A one-dimensional cluster ABCD with contact forces

The real line holds one particle A of mass 9, one particle B of mass 1, one particle C of mass 3 and one particle D of mass 1. H = Σpᵢ²/2mᵢ + Σgᵢⱼδ(xᵢ − xⱼ) over six pairs (ħ = 1), where g(AB) = −1, g(AC) = −2, g(AD) = −4, g(BC) = −2, g(BD) = 1 and g(CD) = 2. Is ABCD stable, and where is the bottom E of its spectrum?

Decimal bounds, including those on the margin of stability, are rounded outwards (lower ones down, upper ones up). Percentages come from the printed bounds.

A pair of reduced mass μ has the cusp exp(−κ|x|), with κ = −μg: κ(AB) = 1 × 9/10 = 9/10, κ(AC) = 2 × 9/4 = 9/2, κ(AD) = 4 × 9/10 = 18/5, κ(BC) = 2 × 3/4 = 3/2, κ(BD) = −1 × 1/2 = −1/2 and κ(CD) = −2 × 3/4 = −3/2. So AB is bound at −½ × 9/10 × 1 = −9/20, AC is bound at −½ × 9/2 × 2 = −9/2, AD is bound at −½ × 18/5 × 4 = −36/5 and BC is bound at −½ × 3/2 × 2 = −3/2.

Hall–Post: the internal kinetic energy is the sum of the pairs' relative ones with weights (mᵢ + mⱼ)/14, and each weight divides that pair's energy. Dropping the BD and CD repulsion leaves E ≥ −(9/20)/(5/7) − (9/2)/(6/7) − (36/5)/(5/7) − (3/2)/(2/7) = −2121/100 = −21.2100.

Barta: E is at least the least Hψ/ψ of any positive ψ. The product ψ of the six cusps cancels every δ, and decays in each gap at the rate a = Σκ of the pairs spanning it. With vᵢ = −∂ᵢ ln ψ/mᵢ, the twelve orderings up to reflection have
ordering | a | v | Hψ/ψ = −Σ½mv² | probability
ABCD | 9, 91/10, 8/5 | −1, −1/10, 5/2, 8/5 | −379/25 | 0.0249
ABDC | 9, 91/10, 9/2 | −1, −1/10, 23/5, 3/2 | −923/50 | 0.0088
ACBD | 9, 9/2, 8/5 | −1, 3/2, 29/10, 8/5 | −334/25 | 0.0503
ACDB | 9, 9/2, 19/10 | −1, 3/2, 13/5, 19/10 | −653/50 | 0.0424
ADBC | 9, 17/5, 9/2 | −1, 28/5, −11/10, 3/2 | −604/25 | 0.0237
ADCB | 9, 17/5, 19/10 | −1, 28/5, 1/2, 19/10 | −559/25 | 0.0561
BACD | 19/10, 91/10, 8/5 | −19/10, −4/5, 5/2, 8/5 | −767/50 | 0.1179
BADC | 19/10, 91/10, 9/2 | −19/10, −4/5, 23/5, 3/2 | −466/25 | 0.0419
BCAD | 19/10, 17/5, 8/5 | −19/10, −1/2, 1/5, 8/5 | −91/25 | 0.3155
BDAC | 19/10, 9/2, 9/2 | −19/10, −13/5, 0, 3/2 | −214/25 | 0.0847
CABD | 9/2, 9/2, 8/5 | −3/2, 0, 29/10, 8/5 | −443/50 | 0.1006
CBAD | 9/2, 17/5, 8/5 | −3/2, 11/10, 1/5, 8/5 | −136/25 | 0.1332
The least value, in ADBC, proves E ≥ −604/25 = −24.1600. The probabilities go as 1/Πa, and averaging with their unrounded values gives E ≤ −9.6714.

The v need not be a gradient. Squaring ∂ᵢ + mᵢvᵢ proves E ≥ −max Σ½mv² whenever the separation speeds of two neighbours, before and after their exchange, add up to at least −2g: 2 for AB, 4 for AC, 8 for AD, 4 for BC, −2 for BD and −4 for CD. The optimum rounds to this, with v reversed and negated in mirror images.
ordering | v | Σ½mv²
ABCD | −0.86, 0, 2.19, 1.12 | 11.14955
ABDC | −0.77, 0.49, 3.81, 0.88 | 11.20775
ACBD | −0.89, 1.22, 3.03, 1.28 | 11.2067
ACDB | −0.94, 1.67, 1.86, 1.61 | 11.1854
ADBC | −0.57, 3.84, −1.48, 0.91 | 11.1722
ADCB | −0.59, 4.1, −0.09, 1.52 | 11.1388
BACD | −1.79, −0.65, 2.13, 1.28 | 11.12785
BADC | −1.31, −0.57, 3.96, 0.81 | 11.14505
BCAD | −2.55, −1, 0.22, 3.53 | 11.1995
BDAC | −2.06, −3.37, 0.1, 1.49 | 11.1754
CABD | −1.83, 0.06, 2.79, 2.1 | 11.1366
CBAD | −1.66, 0.79, 0.06, 3.65 | 11.1229
In BCAD, for instance, BC has 1.55 + 2.45 = 4 with CBAD, CA has 1.22 + 2.78 = 4 with BACD and AD has 3.31 + 4.69 = 8 with BCDA. Hence E ≥ −11.20775.

For an upper bound, let the rate in a gap depend freely on the two groups that it separates: a = 8.3 for A–BCD, 2 for B–ACD, 4.6 for C–ABD, 2.5 for D–ABC, 8.5 for AB–CD, 4.9 for AC–BD and 4.1 for AD–BC.
ordering | probability, rounded to sum to 1 | v | Σ½mv² | contacts Σga
ABCD | 0.0286 | −83/90, −0.2, 2, 2.5 | 12.97 | −8.3 − 17 + 5 = −20.3
ABDC | 0.0156 | −83/90, −0.2, 3.9, 23/15 | 14.98 | −8.3 + 8.5 + 9.2 = 9.4
ACBD | 0.0496 | −83/90, 17/15, 2.4, 2.5 | 11.76 | −16.6 − 9.8 + 2.5 = −23.9
ACDB | 0.0620 | −83/90, 17/15, 2.9, 2 | 11.96 | −16.6 + 9.8 + 2 = −4.8
ADBC | 0.0322 | −83/90, 4.2, −0.5, 23/15 | 16.30 | −33.2 + 4.1 − 9.2 = −38.3
ADCB | 0.0742 | −83/90, 4.2, 0.7, 2 | 15.38 | −33.2 + 8.2 − 4 = −29
BACD | 0.1187 | −2, −13/18, 2, 2.5 | 13.47 | −2 − 17 + 5 = −14
BADC | 0.0645 | −2, −13/18, 3.9, 23/15 | 15.48 | −2 − 34 + 9.2 = −26.8
BCAD | 0.2461 | −2, −0.7, 8/45, 2.5 | 6.002 | −4 − 8.2 − 10 = −22.2
BDAC | 0.1119 | −2, −2.9, 1/30, 23/15 | 9.737 | 2 − 19.6 − 9.2 = −26.8
CABD | 0.0896 | −23/15, −1/30, 2.4, 2.5 | 9.537 | −9.2 − 4.9 + 2.5 = −11.6
CBAD | 0.1070 | −23/15, 0.5, 8/45, 2.5 | 6.919 | −9.2 − 4.1 − 10 = −23.3
The unrounded entries give E ≤ −10.3348, and sums of 3, 8 and 24 such functions give −10.4363, −10.5518 and −10.5979 (0.87 s).

Against E ≤ −10.5979, relative gaps are 100% for Hall–Post, 128% for Barta and 5.3% for the unrounded v, whose bound is −11.1601 (20 ms). Dropping the BD repulsion lowers that to −12.045. Dropping the CD repulsion lowers that to −13.905. Uncertified, the optimum's multipliers (and the trial state) give probability 0.189 (0.219) to BCAD, 0.136 (0.124) to BACD and 0.085 (0.113) to BDAC, the trial state's three likeliest orderings, while ⟨δ⟩ is 1.48 (1.59) for AB, 3.75 (3.85) for AC, 2.95 (2.89) for AD, 1.83 (1.80) for BC, 0.67 (0.88) for BD and 0.73 (1.18) for CD.

The same bound on the fragments gives thresholds of at least −9.0566 for B + ACD, −87/10 for AD + BC, at least −7.8125 for D + ABC, at least −7.2211 for C + ABD, −9/2 for AC + BD, at least −1.5001 for A + BCD and −9/20 for AB + CD. So ABCD is stable, by at least 1.5413, or about 15% of |E|.